The third S level of four bosons on a centre of charge 18, by projecting the repulsion

Four identical spinless bosons of unit mass and charge −1 move around a fixed charge Z = 18. In the continuum and in atomic units, H = Σᵢ(pᵢ²/2 − 18/rᵢ) + Σᵢ<ⱼ 1/rᵢⱼ. The sector S has L = 0 and even parity, with multiplets at E₁ ≤ E₂ ≤ …. Enclose E₃.

Bounds and ranges are rounded outwards (lower ends down, upper ends up), with the blocks' levels rounded down. The shares kept and each step's gap come from the printed numbers.

Without repulsion the orbitals lie at −162/n², and S begins with 1s⁴ at −648; 1s³2s at −526.5; 1s³3s at −504; 1s³4s at −496.125. So E₃ ≥ −504. As Z → ∞ the third level becomes 1s³3s. The hydrogenic Slater integrals of 1s³3s, in units of Z, are F⁰ = 5/8 for 1s²; F⁰ = 815/8192, G⁰ = 189/32768 for 1s3s.

For a projector P on pair functions, Cauchy–Schwarz gives 1/r₁₂ ≥ P(P r₁₂ P)⁻¹P (Bazley). With a single function this replaces ⟨1/r₁₂⟩ by 1/⟨r₁₂⟩. At Z = 18 the six pairs of 1s³3s S are:
pair | number | ⟨1/r₁₂⟩ | ⟨r₁₂⟩ | share kept
1s² S | 3 | F⁰ = 11.25 | 0.1215 | 73%
1s3s S | 3 | F⁰ + G⁰ = 1.895 | 0.7551 | 70%
Summed over pairs, that keeps 28.7 of a repulsion of 39.4.

Let P cover all pairs from 1s–3s, so that a boson outside this set feels no repulsion. Lower all omitted orbitals of each l to the first of them, written for instance ≥4s (Fox). This comparison Hamiltonian splits into blocks. The inner block, with all four in the set, has 15 states, starting at −596.862, −491.448 and −474.117. The others have infinitely degenerate levels. Here are the lowest few, one for each symmetry of the core, which is named by its largest component:
1s³ S + ≥4s: −460.400 − 162/16 ≥ −470.525
1s² S + ≥2p, ≥2p: −315.457 − 162/4 − 162/4 ≥ −396.457
No such block undercuts −474.117, so E₃ ≥ −474.117.

Next we add hydrogenic shells or compact orbitals r^(l+j) exp(−36r), j = 0, 1, …, whose one-boson levels are also replaced by lower bounds. Compact (1,1) means one s and one p in all. At each step E₃ lies above the lesser of the two block columns, and below full CI in the same orbitals, all verified in interval arithmetic. Gaps are relative to 38.217, the best CI energy's rise above −504, and times leave out the integrals and the other moves.
step | added | states | inner block's third level | lowest other block | CI | gap | seconds | other moves tried, and their gaps
1 | 1s–3s | 15 | −474.117 | S + ≥4s at −470.525 | −464.020 | 26% | 0.03 | –
2 | compact (1,1) | 46 | −468.933 | S + ≥4s at −465.447 | −464.348 | 12% | 0.01 | 4s: 23%
3 | compact (2,2,1) | 163 | −467.636 | S + ≥4s at −464.300 | −464.756 | 7.5% | 0.03 | 4s: 9.3%
4 | 4s | 247 | −467.420 | S + ≥5s at −460.650 | −465.460 | 5.1% | 0.07 | compact (3,3,2,1): 5.6%; 2p: 7.5%
5 | compact (3,3,2,1) | 782 | −466.917 | S + ≥5s at −460.303 | −465.580 | 3.5% | 0.1 | 5s: 4.7%; 2p: 5.1%
6 | compact (5,4,3,2) | 2549 | −466.579 | S + ≥5s at −460.138 | −465.690 | 2.3% | 0.2 | 5s: 3.2%; 2p: 3.5%
7 | compact (7,6,5,4,3) | 17405 | −466.311 | S + ≥5s at −459.951 | −465.748 | 1.5% | 3.5 | 5s: 2.1%; 2p: 2.3%
8 | 5s | 18890 | −466.290 | S + ≥6s at −457.971 | −465.774 | 1.4% | 3.0 | 2p: 1.5%
9 | 6s | 20518 | −466.283 | S + ≥7s at −456.778 | −465.783 | 1.3% | 2.0 | 2p: 1.3%
Thus −466.283 ≤ E₃ ≤ −465.783, from step 9.

These diagnostics are uncertified, and use unrounded values. The last CI state's repulsion of 37.0 comes mainly from the pair symmetries below. The fourth column is the share that the projection misses in each step's own CI state. The last is how far the third inner level, whichever state that then is, falls if this symmetry's repulsion is dropped.
symmetry | pairs | repulsion | missed at steps 1–9 | fall
S | 6.00 | 37.0 | 25%, 7.7%, 4.1%, 3.3%, 2.3%, 1.8%, 1.2%, 1.2%, 1.2% | 37.7
In all 0.45 is missed, 99.98% of it in S pairs, against a last gap of 0.500. Traces aside, the CI state (in brackets, the inner block's) has 4.000 (4.000) s bosons, and in unscreened orbitals it includes 88.2% (88.7%) 1s³3s, 7.6% (6.8%) 1s³4s, 1.9% (1.8%) 1s³2s and 0.79% (0.68%) 1s³5s.

The S continuum starts at the lowest S level of three bosons, which a separate calculation puts in [−453.06, −453.05]. So E₃ is bound by 12.72 to 13.24. Step 9's other eigenvalues put E₁ in [−583.576, −582.771] and E₂ in [−482.511, −482.002]. With the inner block's next level in place of its third, the lower bound on E₄ first clears −465.783 at step 2, with −465.447, and reaches −460.673 at step 9, which proves E₄ − E₃ ≥ 5.110.

Beyond first order, Δ = E₃ + (14/9)Z² − 2.19077Z lies in [−1.717, −1.216]. Projection and CI at other charges give:
Z = 6 (1s–5s, 2p + 25 compact): E₃ in [−44.209, −44.096], Δ in [−1.354, −1.240]
Z = 10 (1s–6s + 25 compact): E₃ in [−135.120, −134.879], Δ in [−1.473, −1.231]